Thermal magnetization of the spin-½ XY antiferromagnet in a field on the branched chain at T = 5

The infinite branched chain has sites A, B and C in each cell (x). With a bare letter meaning cell 0, the bonds of type 1 are the translates of A–C and A–C(−1); those of type 2 are the translates of A–B. Each site has Pauli matrices X, Y, Z, and H is the sum of XᵢXⱼ + YᵢYⱼ over bonds of type 1, (1/4) XᵢXⱼ + (1/4) YᵢYⱼ over bonds of type 2 and −Zᵢ over sites. Bound ⟨Z₁⟩, where spin 1 is on A, in any equilibrium state at temperature T = 5 that has all of H's symmetries.

Bounds are rounded outwards (lower ones down, upper ones up), unless marked "about". Gaps come from the printed numbers.

In equilibrium no local operator a can lower the free energy, which gives the energy–entropy balance ⟨a†[H,a]⟩/T ≥ ⟨a†a⟩ ln(⟨a†a⟩/⟨aa†⟩). The right side is convex, and so at least its tangent (1 + t)⟨a†a⟩ − c⟨aa†⟩ whenever c ≥ eᵗ.

Number the nearby sites 2 = C, 3 = C(−1), 4 = B, 5 = A(1). Then [H, X₁] = −2iZ₁Y₂ − 2iZ₁Y₃ − (1/2)iZ₁Y₄ − 2iY₁ and [H, Z₁] = −2iY₁X₂ + 2iX₁Y₂ − 2iY₁X₃ + 2iX₁Y₃ − (1/2)iY₁X₄ + (1/2)iX₁Y₄, and so on. Symmetry, with complex conjugation, reduces the averages needed below to m₁ = ⟨Z₁⟩, m₂ = ⟨X₁X₂⟩, m₃ = ⟨X₁X₄⟩, m₄ = ⟨Z₁Z₂⟩, m₅ = ⟨X₁X₅⟩, m₆ = ⟨X₂X₃⟩ and m₇ = ⟨X₂X₄⟩. Each inequality is scaled to whole numbers.

For a lower bound:
a = X₁ + iY₁ has ⟨a†a⟩ = 2 − 2m₁, ⟨aa†⟩ = 2 + 2m₁ and ⟨a†[H,a]⟩ = −4 + 4m₁ − 8m₂ − m₃, and with t = 0, c = 1 gives −4 + 24m₁ − 8m₂ − m₃ ≥ 0.
a = X₁X₂ + Y₁Y₂ − Z₁Z₂ has ⟨a†a⟩ = 3 + 4m₂ − 2m₄, ⟨aa†⟩ = 3 + 4m₂ − 2m₄ and ⟨a†[H,a]⟩ = −16m₂ − 2m₃ − 8m₅ − 8m₆ − 2m₇, and with t = 0, c = 1 gives −8m₂ − m₃ − 4m₅ − 4m₆ − m₇ ≥ 0.
a = X₂ − X₁Z₂ − iY₁ + iZ₁Y₂ has ⟨a†a⟩ = 4 − 4m₄, ⟨aa†⟩ = 4 + 4m₄ and ⟨a†[H,a]⟩ = −16m₂ − 2m₃, and with t = 1/4, c = 9/7 gives 5 − 112m₂ − 14m₃ + 355m₄ ≥ 0.
a = Z₂ − iX₁Y₂ + iY₁X₂ − Z₁ has ⟨a†a⟩ = 4 − 8m₂ − 4m₄, ⟨aa†⟩ = 4 + 8m₂ − 4m₄ and ⟨a†[H,a]⟩ = 16 − 48m₂ − 2m₃ − 16m₄ + 8m₅ + 8m₆ + 2m₇, and with t = 1, c = 11/4 gives 31 + 142m₂ − 2m₃ − 31m₄ + 8m₅ + 8m₆ + 2m₇ ≥ 0.
Added with weights 157, 22, 1, 11, these make −282 + 3768m₁ + 18m₂ − 215m₃ + 14m₄ ≥ 0. As no m exceeds 1 in size, m₁ ≥ 35/3768, about 0.009.

For an upper bound:
a = X₁ − iY₁ has ⟨a†a⟩ = 2 + 2m₁, ⟨aa†⟩ = 2 − 2m₁ and ⟨a†[H,a]⟩ = 4 + 4m₁ − 8m₂ − m₃, and with t = 1, c = 11/4 gives 23 − 87m₁ − 16m₂ − 2m₃ ≥ 0.
a = Z₂ − iX₁Y₂ + iY₁X₂ − Z₁ has ⟨a†a⟩ = 4 − 8m₂ − 4m₄, ⟨aa†⟩ = 4 + 8m₂ − 4m₄ and ⟨a†[H,a]⟩ = 16 − 48m₂ − 2m₃ − 16m₄ + 8m₅ + 8m₆ + 2m₇, and with t = 3/2, c = 9/2 gives 28 + 116m₂ − m₃ − 28m₄ + 4m₅ + 4m₆ + m₇ ≥ 0.
Added with weights 7, 1, these make 189 − 609m₁ + 4m₂ − 15m₃ − 28m₄ + 4m₅ + 4m₆ + m₇ ≥ 0. As no m exceeds 1 in size, m₁ ≤ 35/87, about 0.402.

Imposing this for every a on k connected sites, at 12 equally spaced t up to ±1.1, with stationarity and positive density matrices on k + 1 sites, is a semidefinite program. Gaps are relative to a 14-site cluster's uncertified 0.18.
k | shapes of k sites | unknown averages | m₁ ≥ | m₁ ≤ | gap | time
1 | 3 | 7 | −0.176 | 0.421 | 332% | 0.3 s
2 | 2 | 23 | 0.094 | 0.263 | 94% | 0.3 s
3 | 3 | 76 | 0.134 | 0.228 | 52% | 3 s

At k = 3, the range is [−1.000, 1.000] without the balance inequalities, [0.132, 0.382] with only the negative t, [0.115, 0.228] with only the positive t, and [0.131, 0.231] with four t up to ±0.9. Leaving out stationarity gives [0.120, 0.244]. At other temperatures, with the t spaced to suit, it is [0.046, 0.054] at T = 20, [0.084, 0.111] at T = 10, [0.154, 0.419] at T = 5/2 and [0.088, 0.583] at T = 5/4.